3-state Potts model on the stacked kagome lattice, with J₁, J₁′, J₂, J₃ and J₄

The infinite stacked kagome lattice consists of the integer points (x, y, z) with x and y not both even, with metric R² = x² + xy + y² + z². Each site has one of 3 colours s, and H = Σ J δ(sᵢ, sⱼ), counting each pair once, with couplings labelled by symmetry class.

class | R² | example | pairs per site
1 | 1 | (1,0,0) to (0,1,0), Δz = 0 | 2
1′ | 1 | (1,0,0) to (1,0,1), Δz = ±1 | 1
2 | 2 | (0,1,0) to (1,0,1) | 4
3 | 3 | (−1,0,0) to (0,1,0) | 2
4 | 4 | (−1,0,0) to (0,1,1), Δz = ±1 | 4

Bound the ground-state energy per site, E₀, for (J₁, J₁′, J₂, J₃, J₄) = (8, 8, 9, −5, 2), (−10, 10, 4, 9, 1) and (20, 4, −21, −3, 20).

With spatial averages P = ⟨δ(sᵢ, sⱼ)⟩, the energy per site is E = 2J₁P₁ + J₁′P₁′ + 4J₂P₂ + 2J₃P₃ + 4J₄P₄. An inequality that holds in every state of a small cluster can be averaged over all the cluster's symmetry images. That makes it a linear constraint on these moments in any configuration, periodic or not. Below, a, b, c, … are the values on a cluster's sites, in order, and brackets give the classes of their pairs. Each step adds a constraint that the last optimum violates, and minimizes E again. The steps were picked from a wider search, with the final certificate known.

For (8, 8, 9, −5, 2), E = 16P₁ + 8P₁′ + 36P₂ − 10P₃ + 8P₄. Term by term, E ≥ −10 at the moments (P₁, P₁′, P₂, P₃, P₄) = (0, 0, 0, 1, 0).
On the square a (1,0,0), b (0,1,0), c (1,0,1), d (0,1,1) [ab, cd in class 1; ac, bd in 1′; ad, bc in 2], unit weights give ⟨Σ N²⟩ = 4 + 4P₁ + 4P₁′ + 4P₂ ≥ 4+1+1, or L₁ = −1 + 2P₁ + 2P₁′ + 2P₂ ≥ 0. Here N is the total weight of the sites of one colour, and 3 integers with a given sum have the least Σ N² when as equal as possible. It was −1 at the last optimum; now linear programming gives E ≥ −6 at (0, 1/2, 0, 1, 0).
On the right triangle a (0,−1,0), b (1,0,0), c (1,0,1) [bc in 1′; ab in 3; ac in 4], weights 1, −1, 1 give ⟨Σ N²⟩ = 3 − 2P₁′ − 2P₃ + 2P₄ ≥ 1, or L₂ = 1 − P₁′ − P₃ + P₄ ≥ 0. It was −1/2; now E ≥ −2 at (0, 1/2, 0, 1, 1/2).
On a (1,0,0), b (0,1,0), c (1,1,0), d (1,0,1), e (0,1,1) [ab, ac, bc, de in 1; ad, be in 1′; ae, bd, cd, ce in 2], unit weights give ⟨Σ N²⟩ = 5 + 8P₁ + 4P₁′ + 8P₂ ≥ 4+4+1, or L₃ = −1 + 2P₁ + P₁′ + 2P₂ ≥ 0. It was −1/2, but (1/2, 0, 0, 1, 0) still reaches −2.
On a (1,0,0), b (0,1,0), c (1,1,0), d (1,0,1), e (0,1,1), with [ab] for δ(a, b), add these lines, whose means follow the arrows:
  2[de] + [ab] + [ac] + [bc] → 5P₁
  2([ad] + [be]) → 4P₁′
  2([ae] + [bd] + [cd] + [ce]) → 8P₂
Over 3⁵ states the least sum is 3, so L₄ = −3 + 5P₁ + 4P₁′ + 8P₂ ≥ 0. It was −1/2; now E ≥ −2/5 at (3/5, 0, 0, 1, 0).
On a (1,0,0), b (0,1,0), c (1,1,0), d (1,0,1), e (0,1,1), f (1,1,1), add:
  [ab] + [ac] + [bc] + [de] + [df] + [ef] → 6P₁
  2([ad] + [be] + [cf]) → 6P₁′
  2([ae] + [af] + [bd] + [bf] + [cd] + [ce]) → 12P₂
Over 3⁶ states the least sum is 4, so L₅ = −2 + 3P₁ + 3P₁′ + 6P₂ ≥ 0. It was −1/5; now E ≥ 2/3 at (1/3, 1/3, 0, 1, 1/3).
The certificate is E − 2/3 = 8L₂ + (16/3)L₅ + 4P₂ + 2(1 − P₃), in which no term is negative. From above, a search of periodic cells suggests colour 1 where 2x − 2y + 3z ≡ 0 mod 6; colour 2 for 2, 4; otherwise colour 3 (18-site cell). Per cell 24 of 36, 0 of 18, 0 of 72, 36 of 36 and 0 of 72 pairs are alike, and the moments are (2/3, 0, 0, 1, 0), so E₀ = 2/3.
Relative to the ordering energy (a uniformly random configuration’s energy minus this one’s), 58/3 − 2/3 = 56/3, the gap went 57%, 36%, 14%, 14%, 5.7%, 0, and dropping one constraint reopens it to 14% (L₂) or 5.7% (L₅). The simpler choice of colour 1 at (0,1,0), (1,1,2); colour 2 at (1,0,0), (1,1,0), (1,0,2), (0,1,2); otherwise colour 3, with periods (2,0,0), (0,2,2), (0,2,−2) (12-site cell) has moments (2/3, 0, 0, 5/6, 0), so the certificate's nonzero terms are L₂ = 1/6 and 1 − P₃ = 1/6, and it lies 8·(1/6) + 2·(1/6) = 5/3 above the lower bound.

For (−10, 10, 4, 9, 1), E = −20P₁ + 10P₁′ + 16P₂ + 18P₃ + 4P₄. With L₁ to L₅, E ≥ −20 at (1, 0, 0, 0, 0).
On (1,0,0), (−1,1,0), (0,1,0) [ac, bc in 1; ab in 3], weights 1, 1, −1 give ⟨Σ N²⟩ = 3 − 4P₁ + 2P₃ ≥ 1, or L₆ = 1 − 2P₁ + P₃ ≥ 0. It was −1; now E ≥ −26/3 at (1/2, 0, 1/12, 0, 0).
On the tetrahedron a (0,−1,0), b (1,0,0), c (−1,1,0), d (1,0,1) [bd in 1′; ab, ac, bc in 3; ad, cd in 4], unit weights give ⟨Σ N²⟩ = 4 + 2P₁′ + 6P₃ + 4P₄ ≥ 4+1+1, or L₇ = −1 + P₁′ + 3P₃ + 2P₄ ≥ 0. It was −1; now E ≥ −22/3 at (2/3, 0, 0, 1/3, 0).
On a (1,−1,0), b (−1,0,0), c (0,1,0), d (−1,0,1), e (0,1,1) [bd, ce in 1′; ab, ac, bc, de in 3; ad, ae, be, cd in 4], unit weights give ⟨Σ N²⟩ = 5 + 4P₁′ + 8P₃ + 8P₄ ≥ 4+4+1, or L₈ = −1 + P₁′ + 2P₃ + 2P₄ ≥ 0. It was −1/3; now E ≥ −20/3 at (2/3, 0, 0, 1/3, 1/6).
The certificate is E + 20/3 = (8/3)L₅ + 14L₆ + 2L₈. Take colour 1 at (1,0,0), (0,1,0), (1,1,0), (1,2,0); colour 2 at (0,3,0), (1,3,0), (0,1,1), (1,1,1); otherwise colour 3, with periods (2,0,0), (0,0,2), (−2,4,0) (12-site cell). Per cell 16 of 24, 0 of 12, 0 of 48, 8 of 24 and 8 of 48 pairs are alike, which matches the optimum, so E₀ = −20/3.
Relative to the ordering energy, 28/3 + 20/3 = 16, the gap went 83%, 13%, 4.2%, 0, and dropping one constraint reopens it to 3.3% (L₅), 71% (L₆) or 4.2% (L₈). For general couplings the multipliers are (2J₁ + 4J₃ − 8J₄)/3 on L₅, 2J₃ − 4J₄ on L₆, 2J₄ on L₈, J₁′ + 6J₄ − 2J₁ − 4J₃ on P₁′ and 4J₂ + 16J₄ − 4J₁ − 8J₃ on P₂. Varying J₂ alone, the proof holds for J₂ ≥ 4.

For (20, 4, −21, −3, 20), E = 40P₁ + 4P₁′ − 84P₂ − 6P₃ + 80P₄. With L₁ to L₈, E ≥ −90 at (0, 0, 1, 1, 0).
On (1,0,0), (0,1,0), (1,1,1) [ab in 1; ac, bc in 2], weights 1, 1, −1 give ⟨Σ N²⟩ = 3 + 2P₁ − 4P₂ ≥ 1, or L₉ = 1 + P₁ − 2P₂ ≥ 0. It was −1; now E ≥ −50 at (1, 0, 1, 1, 0).
On (1,0,0), (0,1,0), (1,0,1) [ab in 1; ac in 1′; bc in 2], weights 1, −1, 1 give ⟨Σ N²⟩ = 3 − 2P₁ + 2P₁′ − 2P₂ ≥ 1, or L₁₀ = 1 − P₁ + P₁′ − P₂ ≥ 0. It was −1; now E ≥ −146/3 at (1/3, 0, 2/3, 1, 0).
The certificate is E + 146/3 = (124/3)L₉ + (4/3)L₁₀ + (8/3)P₁′ + 6(1 − P₃) + 80P₄. Take colour 1 where 2x − 2y + 3z ≡ 0, 1, 2 mod 6; otherwise colour 2 (18-site cell). Per cell 12 of 36, 0 of 18, 48 of 72, 36 of 36 and 0 of 72 pairs are alike, which matches the optimum, so E₀ = −146/3.
Relative to the ordering energy, 34/3 + 146/3 = 60, the gap went 69%, 2.2%, 0, and dropping one constraint reopens it to 69% (L₉) or 2.2% (L₁₀). As P₂ = 2/3 − (1/3)L₉ − (1/3)L₁₀ + (1/3)P₁′, any configuration within ε of E₀ has 2/3 − (1/4)ε ≤ P₂ ≤ 2/3 + (1/8)ε.

The searches whose results were kept took 0.3 s.